The transverse-field Ising model on an 8-site fragment of the face-centred cubic lattice, at Γ = 1.5

With Pauli matrices on 8 sites, H = C − Γ Σ Xᵢ and C = Σ J ZᵢZⱼ over 13 bonds:
J = 2 on 2–5, 2–7, 6–7
J = 1 on 1–6, 2–4, 3–6, 3–8, 5–7
J = −1 on 1–3, 1–8, 3–5, 3–7, 6–8
Bound the lowest energy E₀.

Bounds are rounded outwards (lower ones down, upper ones up), and the values g(b) are rounded down before they are summed. Errors come from the printed bounds.

C is least, −12, in 2 configurations, such as {1,3,4,5,7} down, which frustrates 1–8, 5–7. So −12 − 8×1.5 = −24 ≤ E₀ ≤ −12. Give each site half of its bonds' energy, of size at most ½Σ|J|. Xᵢ anticommutes with that, so E₀ ≥ −√(1.5² + 0.5²) − 2×√(1.5² + 1.5²) − √(1.5² + 2²) − 3×√(1.5² + 2.5²) − √(1.5² + 3²) ≥ −20.425. That ignores frustration. Sharing out only 0.8C, and bounding the rest by C's minimum, E₀ ≥ −0.2×12 − √(1.5² + 0.4²) − 2×√(1.5² + 1.2²) − √(1.5² + 1.6²) − 3×√(1.5² + 2²) − √(1.5² + 2.4²) ≥ −20.318.

No off-diagonal element is positive, so E₀ ≥ min Hψ/ψ over configurations, for any ψ > 0 (Barta). Take ψ = r^(C/2) with r = 0.77. If flipping site i raises C by 2bᵢ, then Hψ/ψ = Σ g(bᵢ) with g(b) = −b/2 − 1.5×0.77ᵇ, which is at least −3.313 at b = 6, −2.907 at 5, −2.528 at 4, −2.185 at 3, −1.89 at 2, −1.655 at 1, −1.5 at 0, −1.449 at −1, −1.53 at −2, −1.786 at −3, −2.268 at −4, −3.042 at −5, −4.197 at −6. The worst configuration at each value of C:
C | configurations | down spins of the worst | Hψ/ψ
−12 | 2 | {1,3,4,5,7} | 3g(5) + g(4) + g(2) + 3g(1) ≥ −18.104
−10 | 6 | {1,3,5,7} | 2g(5) + g(4) + g(3) + g(2) + 2g(1) + g(−1) ≥ −17.176
−8 | 8 | {1,3,4,7} | g(6) + g(5) + g(3) + 4g(1) + g(−2) ≥ −16.555
−6 | 12 | {1,3,7} | g(6) + g(5) + g(3) + 2g(1) + 2g(−1) + g(−2) ≥ −16.143
−4 | 34 | {1,2,6} | g(5) + g(4) + g(2) + 3g(1) + 2g(−3) ≥ −15.862
−2 | 58 | {1…5,7} | 2g(5) + 2g(1) + g(0) + g(−1) + g(−2) + g(−5) ≥ −16.645
0 | 44 | {6} | 3g(3) + g(0) + 2g(−1) + g(−2) + g(−5) ≥ −15.525
2 | 20 | {1,2,4,5,6} | g(6) + g(1) + 3g(−1) + g(−2) + 2g(−3) ≥ −14.417
4 | 26 | {1,3,4} | 5g(1) + g(−3) + g(−4) + g(−6) ≥ −16.526
6 | 30 | {1,3} | 4g(1) + g(−1) + g(−4) + g(−5) + g(−6) ≥ −17.576
8 | 12 | {3} | g(3) + 4g(−1) + g(−4) + g(−5) + g(−6) ≥ −17.488
12 | 2 | {1,2,5,6,7} | g(1) + 5g(−3) + g(−4) + g(−6) ≥ −17.05
14 | 2 | {1,2,4,5,6,7} | g(−1) + 4g(−3) + g(−4) + g(−5) + g(−6) ≥ −18.1
So Barta's bound is E₀ ≥ −18.104.

The eigenvector certifies −16.08288 ≤ E₀ ≤ −16.08287. It has mean X ≈ 0.63, and weight ≈ 0.32 on the 2 minima of C. Optimized Barta and Rayleigh bounds, with sizes counted after symmetry, and errors from that upper end relative to the 4.08287 that it gains below −12:
  log ψ ∝ C (1 parameter): −18.100 (49%) and −15.725 (8.8%)
  a weight per bond (13 parameters): −16.814 (18%) and −15.884 (4.9%)
  + ZᵢZⱼ at distance 2 (22 parameters): −16.496 (10%) and −16.037 (1.1%)
  + all ZᵢZⱼ (28 parameters): −16.433 (8.6%) and −16.051 (0.78%)
  + any function of each bᵢ (39 parameters, 0.1 s): −16.191 (2.6%) and −16.0733 (0.23%)
Minimizing ⟨H⟩ subject only to ⟨O†O⟩ ≥ 0 needs no enumeration. It gives −16.477 (9.7%; 92 moments) with O spanned by 1 and single Paulis, −16.477 (9.7%; 208 moments) with bond ZZ too and −16.099 (0.40%; 1247 moments, 0.8 s) with all bond strings.

The two simple lower bounds at other fields, each retuned, with wC shared out among the sites and the rest bounded by C's minimum:
Γ | w | anticommutation ≥ | r | Barta ≥ | E₀ ≤
0.25 | 0.15 | −13.40 | 0.55 | −12.55 | −12.13
1 | 0.55 | −17.55 | 0.713 | −15.46 | −13.92
3 | 1 | −29.32 | 0.8592 | −27.80 | −25.85
10 | 1 | −81.80 | 0.952 | −81.30 | −80.54